Bounds on the magnetization curve of the spin-1 Heisenberg antiferromagnet on the plaquette square lattice, J = (1, 1/2)

Spins 1 sit on the infinite plaquette square lattice. Its 2D cell has four sites (A1 to A4), and A2(0,−1) is A2 shifted by (0,−1) cells. Each cell's eight bonds form two symmetry classes:
class 1, J₁ = 1: A1–A2, A1–A4, A2–A3, A3–A4 (making squares)
class 2, J₂ = 1/2: A1–A2(0,−1), A1–A4(−1,0), A2–A3(−1,0), A3–A4(0,1) (making squares)
H = Σ J Sᵢ·Sⱼ − h Σ Sᶻᵢ counts each bond once, with ħ = 1. Bound the ground-state energy per site e at every h ≥ 0, and the field h* at which all spins become polarized.

Decimal bounds and ranges are rounded outwards (lower ends down, upper ends up). Gaps come from the rounded bounds.

Let c₁, c₂ be the mean of ⟨S·S⟩ over each class, and m that of ⟨Sᶻ⟩. Then e = c₁ + (1/2)c₂ − hm. A piece with total spin T has Tᶻ ≤ T, so any rising line under its levels, plotted against T, is an operator inequality in Tᶻ. Averaged over the piece's symmetry copies, it holds for these means in any state. S₁, S₂, … are a piece's spins as listed, and a sum of spins shares its letter with its quantum number.

The bond A1–A2 has levels −2, −1, 1 at T = 0, 1, 2, so c₁ ≥ max[−2, 2m − 2, 4m − 3].
The bond A1–A2(0,−1) likewise gives c₂ ≥ max[−2, 2m − 2, 4m − 3].
(a) On the square {A1, A3, A2, A4} (opposite corners first), K = S₁+S₂, L = S₃+S₄ and T = K+L give K·L = (1/2)T(T+1) − (1/2)L(L+1) − (1/2)K(K+1). Its lowest level for each T is −6, −5, −3, 0, 4 at T = 0, 1, 2, 3, 4, and Tᶻ averages to 4m. So
  4c₁ ≥ max[−6, 4m − 6, 8m − 7, 12m − 9, 16m − 12].
(b) The square {A1, A3(−1,0), A2, A4(−1,0)} (opposite corners first) has the levels of (a), and Tᶻ averages to 4m. So
  2c₁ + 2c₂ ≥ max[−6, 4m − 6, 8m − 7, 12m − 9, 16m − 12].
(c) On the four-arm star {A1, A2, A4, A2(0,−1), A4(−1,0)}, K = S₂+S₃+S₄+S₅ and T = S₁+K give S₁·K = (1/2)T(T+1) − (1/2)K(K+1) − 1. Its lowest level for each T is −2, −3, −4, −5, −1, 4 at T = 0, 1, 2, 3, 4, 5, and Tᶻ averages to 5m. So
  2c₁ + 2c₂ ≥ max[−5, 20m − 17, 25m − 21].

Minimizing e under these, with c₁ ≤ 1, c₂ ≤ 1 and |m| ≤ 1, gives a broken line:
h | optimal c₁, c₂ | optimal m | e ≥
0 to 1/2 | −3/2, −1 | 0 | −2
1/2 to 3 | −5/4, −5/4 | 1/4 | −15/8 − (1/4)h
3 to 9/2 | −3/4, −3/4 | 1/2 | −9/8 − (1/2)h
9/2 to 6 | 0, 0 | 3/4 | −(3/4)h
above 6 | 1, 1 | 1 | 3/2 − h
As e is concave in h, and its slope is at least −1, only the corners need proof, each by a positive combination of the inequalities:
  h = 0: e = (1/2)c₁ + (1/2)(c₁ + c₂) ≥ −3/4 − 5/4 = −2
  h = 1/2: e = (1/2)(c₁ − m) + (1/2)(c₁ + c₂) ≥ −3/4 − 5/4 = −2
  h = 3: e = (1/2)(c₁ − 2m) + (1/2)(c₁ + c₂ − 4m) ≥ −7/8 − 7/4 = −21/8
  h = 9/2: e = (1/2)(c₁ − 3m) + (1/2)(c₁ + c₂ − 6m) ≥ −9/8 − 9/4 = −27/8
  h = 6: e = (c₁ − 4m) + (1/2)(c₂ − 4m) ≥ −3 − 3/2 = −9/2

Trial states give upper bounds. In the cone state the spins have azimuth 0° at A1, 180° at A2, 0° at A3, 180° at A4 in every cell, and one polar angle θ. So e ≤ −(3/2) sin²θ + (3/2) cos²θ − h cos θ, which is least at cos θ = (1/6)h, up to 1.
State 1 has A1 and A3 down and the rest up: c₁ = −1, c₂ = −1 and m = 0, so e ≤ −3/2.
State 2 has all spins up: c₁ = 1, c₂ = 1 and m = 1, so e ≤ 3/2 − h.

The pieces are added one at a time below. Gaps are relative to 1.500, the size of the trial energy at h = 0. The last column is what the inequalities allow once e is at most the trial energy, before that is rounded.
h | e ≥ from bonds | with (a) | with (b) | with (c) | e ≤ | gap | m over its saturated value
0 | −3.000 | −2.500 | −2.250 | −2.000 | −1.500 (state 1) | 33% | ≤ 0.38
1 | −3.000 | −2.500 | −2.250 | −2.125 | −1.583 (cone) | 36% | ≤ 0.52
2 | −3.000 | −2.500 | −2.375 | −2.375 | −1.833 (cone) | 36% | ≤ 0.62
3 | −3.000 | −2.750 | −2.625 | −2.625 | −2.250 (cone) | 25% | 0.10 to 0.75
4 | −3.500 | −3.250 | −3.125 | −3.125 | −2.833 (cone) | 19% | 0.23 to 0.84
5 | −4.000 | −3.750 | −3.750 | −3.750 | −3.583 (cone) | 11% | 0.47 to 0.92

Above h = 6 the lower bound equals the polarized state's energy, so h* ≤ 6. The cone is lower than that state up to h = 6. So h* = 6 exactly.